Freezing one spin at a time: a lower bound for an acyclic C₁₂H₁₄ dianion in the Hubbard model

The neutral parent is C₁₂H₁₄, with the SMILES C=CC=CC=CC=C(C=C)C=C. Its 12 carbons, numbered in that order, have one π orbital each, and the 11 bonds are 1–2–…–10, 11–12 and 8–11. The Hamiltonian is H = −t Σ hᵢⱼ + U Σ nᵢ↑nᵢ↓, where hᵢⱼ = Σσ (c†ᵢσ cⱼσ + h.c.) hops along a bond. Here t = 1 and U = 1, so energies are in units of t.

We bound E₀, the lowest energy of this finite lattice model with 14 π electrons, from below using only 12×12 matrices.

Bounds are rounded outwards (lower ones down, upper ones up), unless marked “about”. Gaps and percentages come from the printed numbers.

The Hückel levels are ±2.055, ±1.791, ±1.363, ±1, ±0.807 and ±0.247, so 14 free electrons close a shell below a gap of 0.560. Minimizing the one-body part and the interaction separately gives about −12.03. From above, the best determinant found gives −9.9220 and a Lanczos vector of spin 0 over 627,264 determinants gives E₀ ≤ −10.1322, a correlation energy of 0.2102.

Every multiplet has a state with seven electrons of each spin. Write H = H↑ + H↓, where H↑ has the up spins' one-body terms and half of the interaction. The down electrons don't move in H↑ (a Falicov–Kimball model), so its minimum is found by freezing them on seven atoms, raising those by 0.5, and filling the lowest seven levels. H↓ has the same minimum. There are 792 patterns, in 484 symmetry classes, and all were bounded in interval arithmetic in 0.04 s. These are the lowest eight and the highest two. A bond is cut if just one of its ends holds a frozen electron.

frozen on | equivalent patterns | bonds cut | moving electrons there | energy ≥
{2, 4, 5, 6, 7, 9, 11} | 1 | 8 | 3.40 | −5.2154
{2, 4, 6, 7, 8, 9, 11} | 1 | 7 | 3.40 | −5.2135
{2, 4, 5, 7, 8, 9, 11} | 1 | 7 | 3.41 | −5.2024
{2, 3, 4, 6, 7, 9, 11} | 1 | 8 | 3.43 | −5.2004
{2, 4, 5, 6, 8, 9, 11} | 1 | 7 | 3.41 | −5.1995
{2, 4, 6, 7, 9, 10, 11} | 2 | 9 | 3.45 | −5.1992
{2, 4, 5, 7, 9, 10, 11} | 2 | 9 | 3.45 | −5.1913
{2, 3, 4, 6, 8, 9, 11} | 1 | 7 | 3.42 | −5.1911
{1, 3, 5, 6, 8, 10, 12} | 1 | 10 | 3.87 | −4.9586
{1, 3, 4, 5, 8, 10, 12} | 1 | 8 | 3.89 | −4.9582

With {2, 4, 5, 6, 7, 9, 11} frozen, the filled levels are −1.773, −1.500, −0.989, −0.781, −0.510, −0.118 and 0.454, and the next is 1.190. Before rounding, the filled levels add up to the table's first energy, so E₀ ≥ 2×(−5.2154) = −10.4308. That closes 84% of the distance from −12.03 to the upper bound and leaves 142% of the correlation energy.

Nothing yet makes the frozen and the moving electrons share one density, as the two spins do at Sᶻ = 0 in any multiplet. Adding Σ wᵢ(nᵢ↑ − nᵢ↓) to H↑ and subtracting it from H↓ leaves H unchanged, and keeps the halves mirror images. A moving electron now pays wᵢ and a frozen one −wᵢ. The table gives mean densities per spin and atom for the pattern above, each rounded on its own, and tuned values of w, with w₁ = 0.

equivalent atoms | frozen | moving | trial state | w
1 | 0 | 0.76 | 0.63 | 0
2 | 1 | 0.42 | 0.53 | −0.08
3 | 0 | 0.71 | 0.63 | −0.03
4 | 1 | 0.50 | 0.55 | −0.06
5 | 1 | 0.58 | 0.61 | −0.03
6 | 1 | 0.55 | 0.58 | −0.04
7 | 1 | 0.53 | 0.57 | −0.04
8 | 0 | 0.67 | 0.61 | −0.04
9, 11 | 1 | 0.41 | 0.53 | −0.08
10, 12 | 0 | 0.73 | 0.61 | −0.02

lowest patterns now | bonds cut | filled levels' sum ≥ | Σw over the pattern | energy ≥
{1, 2, 5, 7, 8, 10, 12} | 8 | −5.3278 | −0.23 | −5.0978
{1, 5, 6, 7, 8, 10, 12} | 6 | −5.2877 | −0.19 | −5.0977
{1, 4, 5, 7, 8, 10, 12} | 8 | −5.3068 | −0.21 | −5.0968
{1, 4, 5, 6, 7, 10, 12} | 5 | −5.3060 | −0.21 | −5.0960
{2, 5, 6, 7, 8, 10, 12} | 7 | −5.3651 | −0.27 | −5.0951
{1, 3, 5, 7, 8, 10, 12} | 10 | −5.2750 | −0.18 | −5.0950

So E₀ ≥ 2×(−5.0978) = −10.1956, and the gap shrinks by 79%, to 30% of the correlation energy. For other U and electron numbers N the same steps give:

U | N | a lowest pattern at w = 0 | bonds cut | E₀ ≥ | with tuned w | E₀ ≤ (determinant)
−4 | 14 | {1, 3, 5, 7, 8, 10, 12} | 10 | −35.170 | −34.823 | −32.827
0.5 | 14 | {2, 4, 5, 6, 7, 9, 11} | 8 | −12.180 | −12.053 | −11.974
2 | 14 | {2, 4, 6, 7, 8, 9, 11} | 7 | −7.201 | −6.824 | −5.824
4 | 14 | {2, 4, 5, 6, 8, 9, 11} | 7 | −1.579 | −1.060 | 1.209
8 | 14 | {2, 5, 6, 7, 8, 9, 11} | 5 | 7.882 | 8.486 | 11.305
16 | 14 | {4, 5, 6, 7, 8, 9, 11} | 3 | 24.709 | 25.260 | 28.036
1 | 12 | {1, 3, 5, 7, 9, 11} | 11 | −11.983 | −11.983 | −11.525
1 | 16 | {2, 3, 5, 6, 8, 9, 10, 11} | 6 | −7.608 | −7.354 | −7.021